Lehmann's bounds on two ¹Σ⁺ levels of two electrons on charges 5/2 and 3/4 at R = 3 bohr

Two electrons move in the continuum around fixed point charges: X(1) and X(2) are a distance R apart, where R = 3. In atomic units Ĥ = h₁ + h₂ + 1/r₁₂, with h = −∇²/2 − (5/2)/r_X(1) − (3/4)/r_X(2). Energies omit the Coulomb energy among the centres, (15/8)/3 = 0.625. The point group is C∞v, of whose rotations about the z axis only multiples of 45° are used to sort the states. In the sector ¹Σ⁺ (totally symmetric), the levels are E₀ ≤ E₁ ≤ …, with each multiplet counted once. Enclose the lowest few together.

Energy bounds are rounded outwards (lower ones and ρ down, upper ones up), and certified gaps are rounded up. The height above E₀ and its percentage come from the printed bounds.

The states of h below −0.26 are counted by the eigenvalues above 1 of its Birman–Schwinger kernel. Expanding that in 1300 Sturmians, with a bound on the rest, shows that eigenvalue number 31 is at most 0.953, so there are only 30: 10×σ + 6×π + 3×δ + φ. Gaussian orbitals |i⟩ approximate those, and 6×σ + 3×π + δ more allow for correlation. Bounds on their residuals prove h ≥ Σ eᵢ|i⟩⟨i| − 0.26(1 − P), where P projects on all 44. These are the main ones used below, with their radius about the centre of charge, their mean inverse distance from each kind of centre (which shows where they sit) and their e:

orbital | √⟨r²⟩ | ⟨1/r_X(1)⟩ | ⟨1/r_X(2)⟩ | e
1σ | 0.973 | 2.50 | 0.33 | −3.377
2σ | 2.10 | 0.55 | 0.71 | −1.206
3σ | 2.74 | 0.65 | 0.24 | −0.958
4σ | 2.9 | 0.46 | 0.67 | −0.747
5σ | 4.5 | 0.29 | 0.31 | −0.546
6σ | 5.5 | 0.30 | 0.16 | −0.463
7σ | 6.2 | 0.22 | 0.29 | −0.381

Without repulsion a configuration has its bare energy, the sum of its e. A state with an electron outside P is only known to lie above −3.377 − 0.26 = −3.637, a ceiling on every bound from these orbitals. Bazley's projection restores part of the repulsion: by Cauchy–Schwarz, 1/r₁₂ is at least the operator that is (Q r₁₂ Q)⁻¹ on a set Q of configurations and 0 elsewhere, so that replacement lowers every level.

Alone in Q, a configuration is lifted by 1/⟨r₁₂⟩, which is less than its true ⟨1/r₁₂⟩, while the others stay at their bare energies. The lowest few are:

sector | configuration | bare | ⟨r₁₂⟩ | bare + 1/⟨r₁₂⟩ | ⟨1/r₁₂⟩
¹Σ⁺ | (1σ)² | −3.377 − 3.377 = −6.754 | 0.8752 | −5.61 | 1.56
¹Σ⁺ | 1σ 2σ | −3.377 − 1.206 = −4.583 | 2.414 | −4.17 | 0.549
¹Σ⁺ | 1σ 3σ | −3.377 − 0.958 = −4.335 | 2.240 | −3.89 | 0.624
¹Σ⁺ | 1σ 4σ | −3.377 − 0.747 = −4.124 | 3.091 | −3.80 | 0.465
¹Σ⁺ | 1σ 5σ | −3.377 − 0.546 = −3.923 | 4.429 | −3.70 | 0.288
¹Σ⁺ | 1σ 6σ | −3.377 − 0.463 = −3.840 | 4.842 | −3.63 | 0.294
¹Σ⁺ | 1σ 7σ | −3.377 − 0.381 = −3.758 | 6.097 | −3.59 | 0.222

That projection supplies a ρ ≤ Eₙ. Take the lowest n Ritz functions ψ of K correlated Gaussians, with upper bounds λ and residuals r = (Ĥ − λ)ψ. If their matrix of (Ĥ − x)(Ĥ − ρ) has k negative eigenvalues, then at least k levels lie between x and ρ, so Eₙ₋ₖ > x. That is Lehmann's bound. Even with half its kinetic energy, h is certified to stay above −6.9. So with T the electrons' kinetic energy and any s > 0, Ĥ + c ≥ (T + s)/2 for c = 13.8 + s/2. Dividing the product by Ĥ + c gives a weighted bound, in which (ρ + c)μ takes the place of ‖r‖² when x is near λ, for a certified μ ≥ 2⟨r|(T + s)⁻¹|r⟩. For comparison, "one by one" estimates the gap from applying that to single functions from the top down, each taking as its ρ the better of the result for the level above and Bazley's bound on it.

¹Σ⁺ has 16·17/2 (σ⊗σ) + 9·10/2 (π⊗π) + 4·5/2 (δ⊗δ) + 1·2/2 (φ⊗φ) = 192 configurations. With Q made from the lowest orbitals:

orbitals | size of Q | E₀ ≥ | E₁ ≥ | E₂ ≥
1 | 1 | −5.612 | −4.583 | −4.335
2 | 3 | −5.603 | −4.335 | −4.161
4 | 4 | −5.601 | −4.335 | −4.160
5 | 7 | −5.584 | −4.159 | −4.124
8 | 13 | −5.578 | −4.156 | −3.923
13 | 22 | −5.575 | −4.152 | −3.871
18 | 47 | −5.569 | −4.150 | −3.868
30 | 83 | −5.566 | −4.149 | −3.866
36 | 140 | −5.536 | −4.143 | −3.856
44 | 192 | −5.418 | −4.133 | −3.839

Take n = 2, ρ = −3.839, s = 5 and c = 16.3. In brackets is each Ritz value's gap to its weighted lower bound, with both rounded outwards:

K | λ₀ | λ₁ | seconds
8 | −5.311 (1.316) | −4.083 (1.766) | 0.2
16 | −5.338 (0.097) | −4.112 (0.793) | 0.3
32 | −5.343 (0.014) | −4.1231 (0.1157) | 0.7
64 | −5.3437 (0.0017) | −4.1244 (0.0119) | 1.9
128 | −5.34382 (0.00012) | −4.1245 (0.0013) | 6.4
256 | −5.343832 (0.000018) | −4.12459 (0.00014) | 24

At K = 256, the certified gaps compare with the estimates from the matrix's diagonal alone:

level | ‖r‖²/(ρ − λ) | unweighted gap | μ(ρ + c)/(ρ − λ) | weighted gap | one by one
E₀ | 0.190/1.504832 ≈ 0.13 | 0.13 | 1.96×10⁻⁶·12.461/1.504832 ≈ 1.6×10⁻⁵ | 0.000018 | 2.0×10⁻⁵
E₁ | 0.206/0.28559 ≈ 0.72 | 0.73 | 3.11×10⁻⁶·12.461/0.28559 ≈ 0.00014 | 0.00014 | 0.00014

level | leading configurations (uncertified) | best enclosure | height above E₀
E₀ | (1σ)² 95% | [−5.343850, −5.343832] | —
E₁ | 1σ 2σ 85%, 1σ 4σ 11% | [−4.12473, −4.12459] | [1.219102, 1.219260] (±0.0065%)